Barta's bound for the XXZ model on a tube of 5 stacked squares

For 20 spins 1/2, H = Σ (SᵢˣSⱼˣ + SᵢʸSⱼʸ + 0.5 SᵢᶻSⱼᶻ) over 36 bonds: 1–2, 1–4, 1–5, 2–3, 2–6, 3–4, 3–7, 4–8, 5–6, 5–8, 5–9, 6–7, 6–10, 7–8, 7–11, 8–12, 9–10, 9–12, 9–13, 10–11, 10–14, 11–12, 11–15, 12–16, 13–14, 13–16, 13–17, 14–15, 14–18, 15–16, 15–19, 16–20, 17–18, 17–20, 18–19, 19–20. Bound the lowest energy E with total Sᶻ = 0, and the step from E to the lowest energy with Sᶻ = 1.

Bounds are rounded outwards (lower ones down, upper ones up) unless marked “about”, and the stars' minima are rounded down. Errors and the step's range come from the printed bounds.

Rotating the sublattice {1,3,6,8,9,11,14,16,17,19} by π about z (Marshall) makes every exchange element −1/2, so E ≥ min Hψ/ψ for any ψ > 0 on the 184,756 configurations with 10 spins down. If a counts antiparallel bonds, ψ = 1 has Hψ/ψ = 4.5 − 0.75a. As a is at most 36 and averages 36×2×10×10/(20×19) = 360/19, −22.5 ≤ E ≤ −9.710.

Take ψ = tᵃ with t = 1.17. Exchanging an antiparallel bond's spins adds −½t^(the change in a) to the diagonal energy. The worst configuration at 15 of the 27 values of a:
a | configurations | down spins of the worst | Hψ/ψ
36 | 2 | {1,3,6,8,9,11,14,16,17,19} | −4.5 − ½(8t⁻⁴ + 8t⁻⁵ + 20t⁻⁶) ≥ −12.358
31 | 16 | {1,3,6,8,9,11,14,15,16,17} | −3.25 − ½(t⁵ + 2t⁻¹ + 2t⁻² + 11t⁻⁴ + 5t⁻⁵ + 10t⁻⁶) ≥ −11.956
29 | 128 | {2,4,5,7,10,12,14,15,16,17} | −2.75 − ½(t³ + 2t + 2 + 5t⁻² + t⁻³ + 9t⁻⁴ + 4t⁻⁵ + 5t⁻⁶) ≥ −12.148
28 | 332 | {1,3,6,8,10,12,14,16,17,19} | −2.5 − ½(4t² + 8t⁻² + 8t⁻³ + 8t⁻⁴) ≥ −12.792
27 | 544 | {2,4,5,7,9,11,14,15,16,17} | −2.25 − ½(t⁵ + 2 + 2t⁻¹ + 10t⁻² + 4t⁻³ + 7t⁻⁴ + t⁻⁵) ≥ −12.199
25 | 2544 | {1,3,6,8,10,12,14,15,16,17} | −1.75 − ½(t³ + 2t² + 2t + 5 + 6t⁻² + 5t⁻³ + 4t⁻⁴) ≥ −12.410
23 | 8624 | {3,4,5,6,10,12,14,15,16,17} | −1.25 − ½(t³ + t² + 4t + 7 + 2t⁻¹ + 7t⁻² + t⁻³) ≥ −12.299
21 | 19,616 | {2,4,6,8,10,12,14,15,16,17} | −0.75 − ½(t³ + 6t² + 2t + 9 + 2t⁻² + t⁻³) ≥ −12.371
19 | 26,896 | {2,4,6,7,8,13…17} | −0.25 − ½(t⁶ + t³ + 8t² + 2t + 4 + t⁻¹ + 2t⁻²) ≥ −12.137
17 | 20,736 | {1,4,5,7,8,11,13,14,15,17} | 0.25 − ½(2t⁴ + t³ + 11t² + 2t + 1) ≥ −11.624
15 | 9936 | {1,3,4,5,9,10,13,14,15,16} | 0.75 − ½(2t⁵ + t⁴ + 4t³ + 7t² + 1) ≥ −10.874
13 | 2768 | {2,3,6,7,10,11,13,14,15,17} | 1.25 − ½(3t⁶ + 3t⁴ + 2t³ + 4t² + 1) ≥ −10.248
11 | 336 | {1,5,9…16} | 1.75 − ½(t⁶ + 4t⁵ + 2t⁴ + 4t²) ≥ −8.530
9 | 80 | {1,2,3,5,6,7,9,10,11,12} | 2.25 − ½(3t⁶ + t⁴ + 4t² + 1) ≥ −5.773
6 | 8 | {1…10} | 3 − ½(4t⁴ + 2t²) ≥ −2.117
The other values of a give at least −12.753, so E ≥ −12.792.

For comparison, a star of d bonds with Sᶻ = m has its lowest level at −Δ/4 − ½√((d+1)²/4 + (Δ² − 1)m²) if |m| ≤ (d − 1)/2, where Δ = 0.5 is the zz coupling. Its polarized states, at Δd/4, lie higher. H is the sum of the stars of 3 and 4 bonds around {1,3,6,8,9,11,14,16,17,19}, with the minima −0.125 − 4/4 and −0.125 − ½√(2.5² − 0.75×0.5²), so E ≥ −4×1.125 − 6×1.357 = −12.642.

The eigenvector certifies −11.32524 ≤ E ≤ −11.32523. Barta's and Rayleigh's bounds, each optimized, with parameters counted after symmetry and errors relative to that upper end:
  tᵃ (1 parameter, 0.4 s): −12.753 (13%) and −11.034 (2.6%)
  a factor per bond (5 parameters, 0.3 s): −12.550 (11%) and −11.070 (2.3%)
  + pairs at distance 2 (12 parameters, 0.6 s): −12.177 (7.5%) and −11.218 (0.95%)
  + all pairs (21 parameters, 1 s): −11.948 (5.5%) and −11.290 (0.31%)
Rayleigh's best t is about 1.220, and at its unrounded value Barta's bound is about −13.4.

With 9 spins down, such functions give [−11.612, −11.083]. So by them alone the step lies between −11.612 + 11.29 = −0.322 and −11.083 + 11.948 = 0.865, which doesn't even show its sign. That sector's eigenvector certifies [−11.10481, −11.10480], and the two eigenvectors narrow the difference to [0.22042, 0.22044].